Anharmonic zero-point energy of SbF₂

In dimensionless normal coordinates q ∈ ℝ³, without rotational and Coriolis terms, model SbF₂ by H = Σωᵢ(pᵢ² + qᵢ²)/2 + V₃ + V₄ + 0.005Σqᵢ⁶, with pᵢ = −i∂ᵢ. In cm⁻¹, ω₁ = 621 (Sb–F stretch), ω₂ = 602 (Sb–F stretch) and ω₃ = 200 (bend), and

V₃ = −21q₁³ − 6q₁²q₃ − 67q₁q₂² + 10q₁q₃² − 5.3q₃³,
V₄ = 0.94q₁⁴ + 6.5q₁²q₂² − 2q₁²q₃² + 1.1q₂⁴ − 2.8q₂²q₃² + 0.26q₃⁴.

These are the leading terms, rounded, of a fit to B3LYP/def2-TZVPP gradients, and the sextic wall is added by hand. Bound the lowest eigenvalue E. All claims are about this model, not about experiment.

Bounds, including any figure marked "at least", are rounded outwards (lower ones down, upper ones up), and the threshold for t is rounded up. Widths and percentages come from the printed numbers.

The wall is needed. Without it, the potential along q = t(1, 0, 1) is 410.5t² − 22.3t³ − 0.8t⁴, negative beyond t = 12.7, so a wave packet moved out there has arbitrarily low energy.

The harmonic ground state has energy 711.5, plus ¾(0.94 + 1.1 + 0.26) + ¼(6.5 − 2 − 2.8) = 2.15 from V₄ and 0.028125 from the wall. So E ≤ 713.678125. At second order, V₃'s mean slopes lower this by 60²/1242 + 10.95²/400 = 3.198, and its three-quantum states by 0.858 (0.615 from q₁q₂²). The result, 709.622, is no bound.

For polynomials Wᵢ(q), ‖(∂ᵢ + Wᵢ)ψ‖² ≥ 0 says that pᵢ² ≥ ∂ᵢWᵢ − Wᵢ². So E ≥ L if the potential plus Σωᵢ(∂ᵢWᵢ − Wᵢ²)/2 − L is a sum of squares. A semidefinite program finds W and Gram matrices of sizes 13 and 7, which are then made exact and checked. The slack is the distance from L to the best upper bound, 709.666, relative to the 4.01 by which the harmonic state lies above that.

terms in Wᵢ | coefficients | L | slack | time
linear | 7 | 480.5 | 5710% | 100 ms
linear, and qᵢ², qᵢ³ | 12 | 645.9 | 1590% | 200 ms
any quadratic (without qᵢ³) | 17 | 674.4 | 879% | 100 ms
cubic in qᵢ and one other mode | 30 | 709.06 | 15% | 100 ms
any cubic | 33 | 709.06 | 15% | 100 ms

Ritz's method gives E ≤ 710.51 with up to 2 quanta (10 states), 709.668 with up to 4 quanta (35 states) and 709.666 with up to 6 quanta (84 states). Up to 14 quanta change none of these digits.

The last certificate's largest terms are

W₁ ≈ 0.999q₁ − 0.066 − 0.035q₂² − 0.034q₁² + 0.01q₃²
W₂ ≈ 0.999q₂ − 0.074q₁q₂ + 0.003q₂q₃ − 0.003q₂q₃² + 0.002q₁²q₂
W₃ ≈ 0.996q₃ − 0.032 − 0.026q₃² + 0.02q₁q₃ − 0.013q₁²

To first order, −67q₁q₂² calls for 2·(−67)/1825 = −0.073 as the coefficient of q₁q₂ in W₂; the optimum has −0.074. The dual program is a relaxation: it minimizes the energy over moments of q that obey just these inequalities. The next table gives the fall in L when one Wᵢ alone is kept linear, and uncertified moments for linear W / cubic W / the best Ritz state.

mode | loss | ⟨q⟩ | ⟨q²⟩ | ⟨q⁴⟩
1 (621) | 47 | 0.027 / 0.097 / 0.096 | 0.662 / 0.514 / 0.513 | 27.49 / 0.62 / 0.80
2 (602) | 75 | 0 | 0.771 / 0.504 / 0.504 | 66.18 / 0.58 / 0.76
3 (200) | 9.9 | 0.145 / 0.056 / 0.056 | 1.645 / 0.508 / 0.508 | 167.79 / 0.78 / 0.78

Of the first row's slack, the second row (one-mode terms) removes 72%, and the fourth (those and pairs of modes) 99.74%. For this model of SbF₂, 709.06 ≤ E ≤ 709.666, a width of 0.085% of E. The harmonic value 711.5 is too high by at least 1.8, and the second-order one is not excluded. With the wall raised from 0.005, the same methods give [709.38, 709.73] (width 0.35) at 0.015 and [709.67, 709.94] (width 0.27) at 0.05.

Gaps and ratios use the printed bounds unless stated. Intermediate decimals and uncertified values are each rounded from full precision. The final lower bound is the row 'any cubic', and needs its whole certificate, not just the terms printed.